A lower bound from overlapping impurity models for p-phenylenediamine in the Hubbard model

The molecule is C₆H₈N₂, with the SMILES Nc1ccc(N)cc1. Its eight heavy atoms, numbered in that order, have one π orbital each, and the eight bonds are 1–2–3–4–5–6, 7–8, 2–8 and 5–7. The Hamiltonian is H = −t Σ hᵢⱼ + Σ εᵢnᵢ + U Σ nᵢ↑nᵢ↓, where hᵢⱼ = Σσ (c†ᵢσ cⱼσ + h.c.) hops along a bond. Here t = 1 and U = 3, so energies are in units of t. The site energy εᵢ is −3 on nitrogens 1 and 6, and 0 elsewhere.

We bound E₀, the lowest energy of this finite lattice model with 10 π electrons, by writing H as small impurity models plus free electrons.

Bounds are rounded outwards (lower ones down, upper ones up). Gaps and their percentages come from the printed numbers.

The Hückel levels are −3.391, −3.346, −1.773, −1, −0.722, 1, 1.164 and 2.069, so 10 free electrons close a shell below a gap of 1.722. The best determinant found, which breaks spin symmetry with |n↑ − n↓| up to 0.52, gives −10.274 and a Lanczos vector of spin 0 over 3136 determinants gives E₀ ≤ −11.047. The difference, 0.773, serves as the correlation energy.

Let P be the spin-summed density matrix of free electrons at a temperature τ, with the two-electron atoms 1 and 6 raised by U/2. For τ = 0.5, the best of seven tried for single atoms, the chemical potential is 0.26 and the occupations, each rounded from its full value, are 1.99, 1.98, 1.92, 1.85, 1.60, 0.37, 0.24 and 0.05. In P, atom i is tied to just one other orbital, its bath fᵢ ∝ Σ Pᵢⱼcⱼ over j ≠ i. Since 3n↑n↓ = 1.5(n − 1)² + 1.5(n − 1), we take from H, for each atom, the two-orbital piece 1.5(nᵢ − 1)² − vΣσ(c†ᵢσfᵢσ + h.c.) + a(nᵢ − 1) + b(Σσ f†ᵢσfᵢσ − 1), with fᵢ normalized. What remains has no interaction, and the lowest energies of all the parts add up to a lower bound, although the fᵢ overlap. A piece's lowest energy is taken over all electron numbers. Below, fᵢ is row i of 100P, rounded and without its smallest entries, for the first of the equivalent atoms; v, a and b are tuned; and the slack is the piece's mean in the symmetry-averaged trial state less its bound.

atoms | fᵢ ∝ | v | a | b | energy ≥ | slack
1, 6 | 37c₂ − 13c₃ − 13c₈ + 5c₅ − 3c₄ − 3c₇ | 0.08 | −1.79 | −0.02 | −0.3120 | 0.003
2, 5 | 53c₃ + 53c₈ + 37c₁ − 15c₅ + 5c₆ | 0.68 | −0.44 | −0.45 | −0.8032 | 0.064
3, 4, 7, 8 | 58c₄ + 53c₂ − 16c₇ − 13c₁ − 3c₆ | 0.55 | −0.62 | −0.38 | −0.5875 | 0.063

The 8 pieces add up to at least −4.5804. H's one-body matrix less theirs has eigenvalues e = −1.352, −1.351, 0.546, 0.931, 0.934, 0.936, 0.937 and 1.818, and the remainder is Σ e(n − 1) over those orbitals, plus Σεᵢ + (U/2)(10 − 8) = −3. With 10 electrons Σ e(n − 1) is at least −3.984, so E₀ ≥ −3 − 3.984 − 4.5804 = −11.5644. The 8 pieces' slacks add up to 0.386, which is 75% of the 0.5174 between this and the upper bound. The pieces take so much hopping that the gap at the Fermi level shrinks from 1.722 to almost nothing in the remainder.

With P unrounded, τ sets how far the baths reach. A piece can also be a bond with its baths (orthogonalized to it and each other), any one-body terms and tuned shares of U. Each bound is found and verified in about 0.2 s for atoms and 0.7 s for bonds, and gaps are shares of the correlation energy.

τ | neighbours' share of Σ Pᵢⱼ², i ≠ j | E₀ ≥ from 8 atoms | gap | E₀ ≥ from 8 bonds | gap
0.1 | 84% | −11.662 | 80% | −11.293 | 32%
0.2 | 85% | −11.645 | 77% | −11.291 | 32%
0.3 | 88% | −11.613 | 73% | −11.294 | 32%
0.5 | 93% | −11.590 | 70% | −11.241 | 25%
0.7 | 96% | −11.617 | 74% | −11.203 | 20%
1 | 98% | −11.679 | 82% | −11.201 | 20%
2 | 99.6% | −11.816 | 99% | −11.299 | 33%

At τ = 1, the 10 connected triples with their baths (up to six orbitals, 18 s) give E₀ ≥ −11.102, a gap of 7.1%. Without baths, the bounds and gaps are −14.463 (442%) for atoms, −13.379 (302%) for bonds, −11.898 (110%) for triples and −11.473 (55%) for connected sets of four. At best, −11.102 ≤ E₀ ≤ −11.047.